Casimir bounds for Cu₃Ni₂ as a cubane with a dangling site

Sites 1, 2, 3 are Cu²⁺ (s = 1/2); sites 4, 5 are Ni²⁺ (s = 1). H = Σ J Sᵢ·Sⱼ over 7 bonds (model values, cm⁻¹):
J = 20 on 1–4, 2–4, 3–4
J = −10 on 1–2, 1–3, 2–3
J = 4 on 4–5
Bound E₀, the lowest of its 72 energies, by splitting H into solvable pieces.

Bounds are rounded outwards (lower ones down, upper ones up). Gaps, the slack and its shares come from the printed numbers.

If H is a sum of pieces, E₀ is at least the sum of their lowest eigenvalues. S(A) sums the spins on the sites A, so S(A)² = Σ s(s+1) + 2Σ Sᵢ·Sⱼ. Two such spins of sizes a and b, coupled to c (written a ⊗ b → c), have S(A)·S(B) = [c(c+1) − a(a+1) − b(b+1)]/2. Images are under the 6 symmetries generated by (2 3) and (1 2).

Minimizing each bond, E₀ ≥ −3×10×(1/2)×(1/2) − 3×20×(1/2)×(1 + 1) − 4×1×(1 + 1) = −75.5. That would need S₄·S(1,2,3,5) = −3×1 − 2 = −5, below its minimum −3.5.

A star is a site with some of its neighbours. A linear program shares the couplings among stars:
  4 S₄·S(1,2,3,5) ≥ −4×1×(5/2 + 1) = −14
  16 S₄·S(1,2,3) ≥ −16×1×(3/2 + 1) = −40
  −10 S₁·S₂ ≥ −10×(1/2)×(1/2) = −2.5; likewise S₁·S₃ and S₂·S₃
Pairs in several pieces get their full J: 16 + 4 = 20 on 1–4 (and pairs equivalent by symmetry). So E₀ ≥ −14 − 40 − 3×2.5 = −61.5. Triangles and tetrahedra such as S(1,2,3,4)² gain nothing. Bicliques such as S(1,2)·S(3,4) gain nothing.

Any state's mean energy bounds E₀ from above. A collinear state with 4 down satisfies every bond and gives −3×10 − 4 − 3×2.5 = −41.5. In a coupled state Sᵢ acts as gᵢS(A) (projection theorem), with g = 1 at first. Joining A to B adds the energy K times the product S(A)·S(B), where K = Σ J gᵢgⱼ over the bonds between them:
  Align S(1,2,3) to 3/2: g = 1/3, inner bonds −3×10×0.25 = −7.5.
  S(1,2,3) with S₄, 3/2 ⊗ 1 → 1/2: product (0.75 − 3.75 − 2)/2 = −2.5, K = 3×20×(1/3) = 20, energy −50; g scales by (3.75 − 2.5)/0.75 = 5/3 and −2/3.
  S(1,2,3,4) with S₅, 1/2 ⊗ 1 → 3/2: product (3.75 − 0.75 − 2)/2 = 0.5, K = 4×(−2/3) = −8/3, energy −4/3.
So E₀ ≤ −7.5 − 50 − 4/3 = −353/6, with S = 3/2.

method | certified E₀ | relative gap to −59.553
7 bonds | ≥ −75.500 | 27%
+ 23 stars | ≥ −61.500 | 3.3%
+ 5 triangles and tetrahedra | ≥ −61.500 | 3.3%
+ 3 bicliques | ≥ −61.500 | 3.3%
+ mixtures of S(A)², S(B)², S(A)·S(B) (<0.1 s) | ≥ −61.500 | 3.3%
SDP, ⟨O†O⟩ ≥ 0 for O linear in the spins (4 moments, <0.1 s) | ≥ −103.985 | 75%
SDP, O quadratic (13 moments, <0.1 s) | ≥ −59.583 | 0.050%
collinear | ≤ −41.500 | 30%
coupled | ≤ −58.833 | 1.2%
diagonalization (blocks ≤ 7, <0.1 s) | −59.554 to −59.553 | 0

Uncertified ⟨Sᵢ·Sⱼ⟩, averaged over images, in the ground state (coupled state in brackets): 0.250 (0.250) on 1–2, −0.822 (−0.833) on 1–4, −0.685 (−0.333) on 4–5. The last split's slack, −59.553 + 61.5 = 1.947, divides among its pieces by how far their means in that state (from unrounded correlations) exceed their minima:
piece | mean | minimum | share with images
4 S₄·S(1,2,3,5) | −12.6 | −14 | 72%
16 S₄·S(1,2,3) | −39.45 | −40 | 28%
−10 S₁·S₂ | −2.5 | −2.5 | 0%

Diagonalization finds S = 3/2 for the ground state. It puts other total spins, led by 1/2, above −55.189, so at least 4.364 cm⁻¹ higher.